Temple's bound with a proved gap for the cation of benzofulvene in the Hubbard model

The neutral parent is C₁₀H₈, with the SMILES C=C1C=Cc2ccccc21. Its 10 carbons, numbered in that order, have one π orbital each, and the 11 bonds are 1–2–…–10, 2–10 and 5–10. The Hamiltonian is H = −t Σ hᵢⱼ + U Σ nᵢ↑nᵢ↓, where hᵢⱼ = Σσ (c†ᵢσ cⱼσ + h.c.) hops along a bond. Here t = 1 and U = 0.5, so energies are in units of t.

With nine π electrons and total spin 1/2, this finite lattice model has 27,720 multiplets, with energies E₀ ≤ E₁ ≤ …. We bound E₀ from both sides, using only products of the Hamiltonian with vectors.

Bounds are rounded outwards: lower ones (including Temple's ρ) down, and upper ones (the mean energies) up. Differences and percentages come from the printed numbers.

Temple's inequality says that a state with mean energy m and variance σ² gives E₀ ≥ m − σ²/(ρ − m), provided that m < ρ ≤ E₁. It follows from ⟨(H − E₀)(H − ρ)⟩ ≥ 0. A Ritz value for E₁ is an upper bound, so it can't serve as ρ. But the repulsion is positive, so no level Eⱼ falls as U grows, and at U = 0 all are known. The Hückel levels are −2.3759, −1.6269, −1.2679, −0.8108, −0.5855, 0.3399, 0.9241, 1.3347, 1.8421 and 2.2262. Listing their occupations from the lowest up, the free doublets begin:

level | occupations | energy
E₀ | 22221 | −12.7485
E₁ | 22212 | −12.5232
E₂ | 22122 | −12.0661
E₃ | 222201 | −11.8231
E₄ | 21222 | −11.7071
E₅–E₆ | 222111 | −11.5978
E₇ | 222021 | −11.3725

The free E₁ gives ρ = −12.524, but at U = 0.5 the best trial state has m = −11.7803405, which is above it. So start from E₇ ≥ −11.373 and raise U in steps, with the start and the steps planned from the numerical low spectrum up to the final U. Eⱼ ≥ x means that at most j levels lie below x, so finding i of them in a window under x leaves at most j − i below the window, there and at all larger U. Residuals verify each value to 10⁻⁴ (0.4 s in all, without the planning).

U | known | eigenvalues found below that | conclusion
0.1 | E₇ ≥ −11.373 | −11.3895, −11.4007 | E₅ ≥ −11.401
0.15 | E₅ ≥ −11.401 | −11.4104 | E₄ ≥ −11.411
0.2 | E₄ ≥ −11.411 | −11.4323 | E₃ ≥ −11.433
0.3 | E₃ ≥ −11.433 | −11.4795 | E₂ ≥ −11.480
0.5 | E₂ ≥ −11.480 | −11.5595 | E₁ ≥ −11.560

So ρ = −11.560 is valid at U = 0.5, whereas such a chain from E₄ or E₅ is estimated to end near −11.84 or −11.75. The trial states are Lanczos vectors grown from the free ground doublet, which has Σ⟨nᵢ↑nᵢ↓⟩ = 0.096 + 0.241 + 0.178 + 0.158 + 0.255 + 0.176 + 2×0.252 + 0.197 + 0.212 = 2.017, and so m ≈ −12.7485 + 0.5×2.017. The tridiagonal matrix begins with −11.74, −6.24, −5.93, −3.77, −2.89 on its diagonal and 0.44, 1.75, 2.81, 4.12 beside it. Lehmann's bound is Temple's for the vector of the same Krylov space that makes it highest. Widths are shares of the 0.0413 that m gains in all.

Lanczos steps | m ≥ E₀ | σ² | ρ − m | Temple | width | Lehmann | width
0 | −11.739 | 0.194 | 0.179 | −12.83 | 2642% | −12.83 | 2642%
1 | −11.7749 | 0.0193 | 0.2149 | −11.865 | 218% | −11.857 | 199%
2 | −11.7786 | 0.00542 | 0.2186 | −11.804 | 62% | −11.798 | 47%
3 | −11.7794 | 0.00216 | 0.2194 | −11.7893 | 24% | −11.7858 | 15%
4 | −11.7798 | 0.000957 | 0.2198 | −11.7842 | 11% | −11.7824 | 6.3%
6 | −11.78003 | 0.000385 | 0.22003 | −11.7818 | 4.3% | −11.78076 | 1.8%
8 | −11.78014 | 0.000279 | 0.22014 | −11.7815 | 3.3% | −11.78045 | 0.75%
10 | −11.780215 | 0.000218 | 0.220215 | −11.78121 | 2.4% | −11.78037 | 0.38%
12 | −11.780279 | 0.000176 | 0.220279 | −11.78108 | 1.9% | −11.780348 | 0.17%
15 | −11.780330 | 0.000040 | 0.220330 | −11.78052 | 0.46% | −11.780343 | 0.031%
20 | −11.7803405 | 0.0000017 | 0.2203405 | −11.780349 | 0.021% | −11.780342 | 0.0036%

Taking E₀ ≈ −11.7803405, after one step the upper bound is off by 0.0054 and Temple's by 0.085. The inequality allows the admixed states to sit at ρ, 0.220 above E₀, while their typical excitation energy σ²/(m − E₀) is 0.0193/0.0054 ≈ 3.6. Temple's last bound is −11.780349, and Lehmann's best gives −11.780342 ≤ E₀ ≤ −11.7803405. This doublet is nondegenerate, with the next at least 0.2203405 higher.